An electron in a layer with an electric field: Temple and Lehmann bounds

In effective atomic units, H = −½ d²/dz² + z acts in the 1D continuum region 0 < z < 3, with ψ = 0 on both walls. The electric force is 1, towards the left wall. Enclose E, the lowest level.

Bounds, including intermediate ones, are rounded outwards (lower ones down, upper ones up). Gaps and percentages come from the printed numbers.

If E < ρ ≤ E₂, the second level, then (H − E)(H − ρ) ≥ 0. That gives Temple's E ≥ ⟨H⟩ − variance/(ρ − ⟨H⟩) whenever ⟨H⟩ < ρ. Since z ≥ 0, and the second level without it is at least 2.193, E₂ ≥ 2.193. For a higher floor, a polynomial with one node whose local energy Hψ/ψ is proved to exceed 3.73 shows that E₂ does too. Rounding down, take ρ = 3.7.

Put z = 3x and write ψ = f(x). On 0 < x < 1,
  Hf = [−f″ + 54x f]/18.
The measure is dx, and f needs f(0) = 0 and f(1) = 0. The first three basis functions are
  f₁ = x − x²,  Hf₁ = 1/9 + 3x² − 3x³
  f₂ = x² − x³,  Hf₂ = −1/9 + (1/3)x + 3x³ − 3x⁴
  f₃ = x³ − x⁴,  Hf₃ = −(1/3)x + (2/3)x² + 3x⁴ − 3x⁵
i, j | ⟨fᵢ, fⱼ⟩ | ⟨fᵢ, Hfⱼ⟩ | ⟨Hfᵢ, Hfⱼ⟩
1, 1 | 1/30 | 37/540 | 871/5670
1, 2 | 1/60 | 143/3780 | 2237/22680
2, 2 | 1/105 | 191/7560 | 923/11340
1, 3 | 1/105 | 59/2520 | 79/1134
2, 3 | 1/168 | 11/630 | 1459/22680
3, 3 | 1/252 | 11/840 | 1181/20790

Alone, f₁ has ⟨H⟩ = 37/18 ≈ 2.0556 and variance 0.3832. Subtracting 0.3832/1.644 ≈ 0.2331 gives E ≥ 1.822.
The 2×2 secular equation 378ε² − 2226ε + 2857 = 0 has roots 1.8902 and 3.9988 (rounded up), so E ≤ 1.8902. Lehmann's vector, which maximizes the Temple bound, is near
  f = 2f₁ − f₂ = 2x − 3x² + x³,
  Hf = 1/3 − (1/3)x + 6x² − 9x³ + 3x⁴,
with ⟨H⟩ = 373/192 ≈ 1.9427 and variance 0.1807. Subtracting 0.1807/1.757 ≈ 0.1028 gives E ≥ 1.839.
The 3×3 secular equation 108ε³ − 1410ε² + 5324ε − 5755 = 0 has roots 1.8902, 3.8581 and 7.3074 (rounded up), so E ≤ 1.8902. Lehmann's vector is near
  f = 3f₁ + 2f₂ − 3f₃ = 3x − x² − 5x³ + 3x⁴,
  Hf = 1/9 + (5/3)x + 7x² − 3x³ − 15x⁴ + 9x⁵,
with ⟨H⟩ = 4979/2502 ≈ 1.9900 and variance 0.2007. Subtracting 0.2007/1.71 ≈ 0.1174 gives E ≥ 1.872.

More polynomials close the gap, which is given relative to Δ = E₂ − E ≈ 1.86:
functions | Ritz upper | Temple with Ritz's vector | Lehmann lower | gap/Δ | seconds
1 | 2.06 | 1.82 | 1.82 | 0.13 | 0.002
2 | 1.891 | 1.776 | 1.841 | 0.027 | 0.003
3 | 1.891 | 1.776 | 1.873 | 0.0097 | 0.003
4 | 1.8807 | 1.8673 | 1.8788 | 0.0010 | 0.004
6 | 1.87979 | 1.87937 | 1.87963 | 8.6e-5 | 0.008
8 | 1.879773050 | 1.879772811 | 1.879772968 | 4.4e-8 | 0.01

The lower bound that each floor gives, with three functions:
floor | ρ | Lehmann
potential's minimum | 2.193 | 1.4610
local energy | 3.73 | 1.8759
At ρ = 3.7, raising the lower bound from 1.873 to 1.879772968 closes 38% of the 3-function gap.

The lowest level of H + gz is concave in g, with slope ⟨z⟩. Local-energy bounds put it above 1.891551 at g = 0.01, above 1.867967 at g = −0.01 and below 1.879774 at g = 0. The two chords give 1.1777 ≤ ⟨z⟩ ≤ 1.1807.